A moment bootstrap for the ionic Hubbard model on the CdSO₄ net at n = 5/8

Spin-½ electrons move on an infinite three-dimensional lattice with sites A, B, C and D in each cell. Each cell's bonds, with the far end's cell offset in brackets, are of two types:
  α: A–B, C–D, B–A(0,0,1), D–C(0,0,1)
  β: A–C, D–B(1,0,0), D–B(0,1,0), C–A(1,1,0)
Each site has four bonds.

  H = −Σ_bonds t T_ij + Σ_sites [U d_i + ε n_i],

with T_ij = Σ_σ (c†_iσ c_jσ + h.c.), n_i = n_i↑ + n_i↓ and d_i = n_i↑ n_i↓. Here t = 1 and U = 5; ε = 3 on A and D; ε = −3 on B and C. There are n = 5/8 electrons per site, or 5/2 per cell, and e is the ground-state energy per site. Which families of operators raise the lower bound on e most?

Bounds on e are rounded outwards (lower ones down, upper ones up). Gaps and percentages come from the rounded bounds.

For any operators O_a, the matrix ⟨O_a† O_b⟩ is positive semidefinite. The expectation values (moments) of a ground state averaged over the symmetries of H obey this. So the least energy of all symmetric moments that do, and that have the given density, is a lower bound, which a sum of squares certifies. Sites are named by position, so B100 is site B of cell (1,0,0). The equations of motion
  [c↑(A111), H] = −[c↑(C001) + c↑(B110) + c↑(B111) + c↑(C111)] + 3 c↑(A111) + 5 n↓(A111) c↑(A111),
  [c↑(B110), H] = −[c↑(D010) + c↑(D100) + c↑(A110) + c↑(A111)] − 3 c↑(B110) + 5 n↓(B110) c↑(B110)
suggest which O to try.

Positive density matrices on single bonds, kept throughout, give e ≥ −2.7571. At that optimum the amplitudes g = ⟨c†_i↑ c_j↑⟩ around site A have Σg² = 4 × 0.2619² ≈ 0.274, above Pauli's limit ⟨n↑⟩(1 − ⟨n↑⟩) = 0.151 × 0.849 ≈ 0.128. Operators are taken from windows: those of radius 0 to 2, counted in bonds, around the sites A000 B000 A001 hold 3, 11 and 33 sites. Taking as O every c_i and c†_i in the largest window gives −2.2825. That optimum has Σg² = 4 × 0.158² ≈ 0.100. The site is empty, spin up, spin down or doubly occupied with probabilities 0.748, 0.1245, 0.1245 and 0.003, for which Cauchy–Schwarz allows 0.1245(√0.748 + √0.003)² ≈ 0.105. Adding b_iσ = (2n_i,−σ − 1)c_iσ gives −2.0661. With windows of radius 0, 1 and 2 this bound is −2.7571, −2.1695 and −2.0661.

Upper bounds come from trial states. Uncorrelated sites, filled at random so as to minimize just the on-site terms, have energy −1.25. A Hartree–Fock state (local spins up to 0.38, a net spin of 0.19 per site) gives e ≤ −1.8605. Separate rods holding 11/16 of the bonds, in matrix-product states of bond dimension 50, give e ≤ −1.7354. A gap is the distance from a lower bound to −1.8605, relative to the energy −1.25 + 1.8605 = 0.6105 gained over the uncorrelated sites.

Each round now tries every remaining family and keeps the best. One-site operators fill the window of radius 2, and the others that of radius 1, which has 10 bonds. Here a pair i, j is a bond; a triple i, j, k is any three connected sites; l is two bonds from i; ñ_i = n_i − 1; S is the spin. Adjoints and all spin components are included. The 4-site ρ is the density matrix of the sites A000 B000 C000 D000. A ground state also has ⟨[H, O]⟩ = 0, which is tried for number-conserving O of low degree whose equation needs no new moments. Trials above a size limit were skipped. Each entry is the rise of the rounded lower bound, in percent of the distance 0.2056 from −2.0661 to the upper bound, and 0 stands for anything under 0.05.
family | new moments at first | round 1 | round 2 | round 3
{n_i, n_i², S_i, c†_i c_j} | 443 | 3.4 | 0 | not tried
{c_i c_i, c_i c_j} | 132 | 0.3 | 0 | 0
ñ_i c_j | 261 | 4.2 | 0.8 | not tried
S_i c_j | 290 | 18.7 | kept | kept
c†_i c_j c_j | 259 | 0.3 | 0.8 | not tried
S_i S_j | 36 | 0 | 0 | 0
S_i b_j | 290 | 9.7 | 1.7 | not tried
ñ_i b_j | 261 | 2.5 | 0.5 | not tried
c_i c_j c_k | 261 | 0 | 0 | 0
S_i c_l | 659 | 1.6 | 6.6 | kept
4-site ρ | 894 | 1.0 | 0.3 | not tried
⟨[H, O]⟩ = 0 | 0 | 4.7 | 0.9 | 1.0
Once S_i c_j is in, the gain from S_i c_l grows from 1.6% to 6.6%. Once S_i c_j is in, the gain from c†_i c_j c_j grows from 0.3% to 0.8%. Most of what S_i b_j offered in round 1 is also supplied by S_i c_j. Most of what ⟨[H, O]⟩ = 0 offered in round 1 is also supplied by S_i c_j.

In the ladder each row adds to those above it. The last columns are some uncertified means at one optimum. Sums and limits use their unrounded values.
added | moments | largest matrix | seconds for this solve alone | lower bound | gap | n_i on A and D | d_i on B and C | n_i on B and C | T_ij on α | T_ij on β | Σg² | its Cauchy–Schwarz limit
bonds only | 24 | 4 | <0.1 | −2.7571 | 147% | 0.302 | 0.111 | 0.948 | 1.048 | 1.048 | 0.274 | 0.126
c_i | 76 | 33 | <0.1 | −2.2825 | 69% | 0.255 | 0.034 | 0.995 | 0.633 | 0.633 | 0.100 | 0.105
b_i | 209 | 66 | 0.2 | −2.0661 | 34% | 0.225 | 0.085 | 1.025 | 0.539 | 0.547 | 0.074 | 0.095
S_i c_j | 499 | 86 | 0.6 | −2.0276 | 27% | 0.215 | 0.112 | 1.035 | 0.530 | 0.557 | 0.074 | 0.094
S_i c_l | 1323 | 126 | 5 | −2.0141 | 25% | 0.218 | 0.112 | 1.032 | 0.521 | 0.558 | 0.073 | 0.094
⟨[H, O]⟩ = 0 | 1323 | 126 | 4 | −2.0120 | 25% | 0.210 | 0.115 | 1.040 | 0.515 | 0.547 | 0.071 | 0.091
A spin with four neighbours has Σ_j S_i·S_j ≥ −1.5. In the row 'b_i', site A holds a spin with probability 0.221, which allows −0.332, yet the sum is −0.415. The later rows respect this to 0.01 at that site.

From the bound −2.0120 after round 3, leaving out c_i costs 0.3914; b_i costs 0.2016; S_i c_j costs 0.0397; S_i c_l costs 0.0137; ⟨[H, O]⟩ = 0 costs 0.0021.

The gap 0.1515 of the best bound splits among the terms of H by the difference of their uncertified means:
term | coefficient per site | mean in the bound | in the best trial state | part of the gap
d_i on A and D | 2.5 | 0.003 | 0.007 | 0.010
n_i on A and D | 1.5 | 0.210 | 0.169 | −0.062
d_i on B and C | 2.5 | 0.115 | 0.149 | 0.085
n_i on B and C | −1.5 | 1.040 | 1.081 | −0.062
T_ij on α bonds | −1 | 0.515 | 0.447 | 0.068
T_ij on β bonds | −1 | 0.547 | 0.434 | 0.113

Result: −2.0120 ≤ e ≤ −1.8605, a gap of 25%.